An off-centre donor in a parabolic wire

The confinement has ω_x = 0.1 and ω_y = 0.1. In effective atomic units and without spin, H = ½p² + 0.005(x − 3)² + 0.005y² − 1/r. Enclose E, the lowest level with even parity under y → −y and even parity under z → −z, in the 3D continuum.

Bounds, including intermediate ones, are rounded outwards (lower ones down, upper ones up). Gaps and percentages come from the printed numbers.

Expanded, H = H₀ − 1/r with H₀ = ½p² + 0.005ρ² − 0.03x + 0.045, where ρ² = x² + y². Its normal modes have Ω = 0.1 along x; Ω = 0.1 along y, and motion along z is free. So its spectrum in the sector starts at E₀ = 0.1.

Dropping the harmonic terms leaves the Coulomb level n = 1, so E ≥ −1/2. Giving 0.495p² to the attraction puts its level n = 1 at −0.5/0.99. Then H₀ − 0.495p² starts at 0.1·√0.01 ≥ 0.0100. Together, E ≥ −0.4951. From above, the trial function e^(−λr) with nℓ, abs(m) = 1s, 0 has ⟨H⟩ = 0.5λ² − λ + 0.045 + 0.01/λ², and λ = 1 gives E ≤ −0.445.

To prove E ≥ ε, show that H − ε has no negative eigenvalue. For a share t of the kinetic energy, write H − ε = [t(p² + λ²)/2 − 1/r] + W. The bracket is diagonal in the Sturmians, which are Coulomb functions with the common exponent λ and ⟨1/r⟩ = 1. Its entries are tλn − 1, with n = radial nodes + ℓ + 1, so only the first few are negative. If W ≥ 0, then W ≥ WP(PWP)⁻¹PW for any projector P (Aronszajn), and with P on a few Sturmians that leaves a finite matrix. For one function φ, with w = ⟨s, Wφ⟩ on each Sturmian s, the determinant changes sign, so that one negative eigenvalue is lifted, if ⟨φ, Wφ⟩ + Σw²/(tλn − 1) < 0. Sturmians left out of a table have w = 0.

Take t = 0.94, λ = 1 and ε = −0.4479. Then H₀ − 0.47p² starts at 0.1·√0.06 ≥ 0.024494. That is at least ε + tλ²/2 = 0.0221, so W ≥ 0. For the single Sturmian φ with nℓ, abs(m) = 1s, 0,
  Wφ = [0.06/r − 0.0071 + 0.005ρ² − 0.03x]φ.
The table has each operator's element between s and φ at λ = 1. By scaling, w is their sum with the weights −0.0071, 0.005 and −0.03, plus 0.06 for s = φ.
s (nℓ, abs(m)) | overlap | ρ² | x | w | tλn − 1 | w²/(tλn − 1)
1s, 0 | 1 | 2 | 0 | 0.06290 | −0.06 | −0.06594
2s, 0 | −√2/2 | −3√2 | 0 | −0.01619 | 0.88 | 3.0e-4
2p, 1 | 0 | 0 | −√2 | 0.04243 | 0.88 | 0.002046
3s, 0 | 0 | 2√3 | 0 | 0.01732 | 1.82 | 1.6e-4
3p, 1 | 0 | 0 | √2/2 | −0.02121 | 1.82 | 2.5e-4
3d, 0 | 0 | −√6 | 0 | −0.01225 | 1.82 | 8.2e-5
4s, 0 | 0 | −1 | 0 | −0.005000 | 2.76 | 9.1e-6
4d, 0 | 0 | 1 | 0 | 0.005000 | 2.76 | 9.1e-6
The last column and ⟨φ, Wφ⟩ = 0.06290 add up to −1.8e-4 < 0. That lifts the bracket's only negative entry, so E ≥ −0.4479.

Now P takes all Sturmians with n ≤ N. The upper bound is Rayleigh–Ritz's in the same shells, with its own λ, and both are checked in interval arithmetic.
N | functions | λ | t | lower | upper | gap/binding | seconds, given λ
1 | 1 | 1 | 0.94 | −0.44773 | −0.4450 | 0.0050 | 0.01
2 | 3 | 0.95 | 0.998 | −0.447129 | −0.447026 | 1.9e-4 | 0.02
3 | 7 | 0.95 | 0.998 | −0.4471166 | −0.447091 | 4.7e-5 | 0.03
5 | 22 | 0.95 | 0.998 | −0.44711289 | −0.44711272 | 3.1e-7 | 0.02
The binding energy obeys 0.54711272 ≤ E₀ − E ≤ 0.54711289, and relative gaps use its lower end. The earlier lower bounds fall short of the best upper one by 9.7% (free atom), 8.8% (shared kinetic energy) and 0.14% (one-function projection). For a host like InP (mass 0.08, permittivity 12.5) the energy unit is 13.9 meV, so this level lies about 7.60 meV below E₀.

Perturbation theory from −1/2 adds 0.055 at first order, and −3.583e-4 (ℓ = 0), −0.002025 (ℓ = 1) and −8.333e-5 (ℓ = 2) at second order. Its total, −0.447467, is below the best lower bound by 0.065% of the binding energy.

The best Ritz function's moments (uncertified), with the first trial's in brackets, are ⟨1/r⟩ ≈ 1.01 (1.00), ⟨x²⟩ ≈ 0.970 (1.00), ⟨y²⟩ ≈ 0.939 (1.00), ⟨z²⟩ ≈ 0.980 (1.00) and ⟨x⟩ ≈ 0.117 (0). The weights of ℓ = 0, 1 and 2 are 0.9961, 0.0038 and 8.1e-5.

Other levels, bounded the same way:
sector | level | lower | upper | level − E ≥ | ≤
even in y, odd in z | 1 | −0.05945 | −0.05944 | 0.38766 | 0.38768
odd in y, even in z | 1 | −0.02145 | −0.02142 | 0.42566 | 0.42570
odd in y, odd in z | 1 | 0.08234 | 0.08235 | 0.52945 | 0.52947

The sector's lowest level of H + gx is concave in g, and its slope is the mean ⟨x⟩. So the chords between lower bounds at ±g and E ≤ −0.44711272 enclose that mean.
g | lower at g | lower at −g | mean ≥ | ≤
0.009 | −0.44622448 | −0.44833403 | 0.098 | 0.136
0.0009 | −0.44700934 | −0.44721976 | 0.1148 | 0.1190
0.00009 | −0.44710239 | −0.44712343 | 0.1147 | 0.1190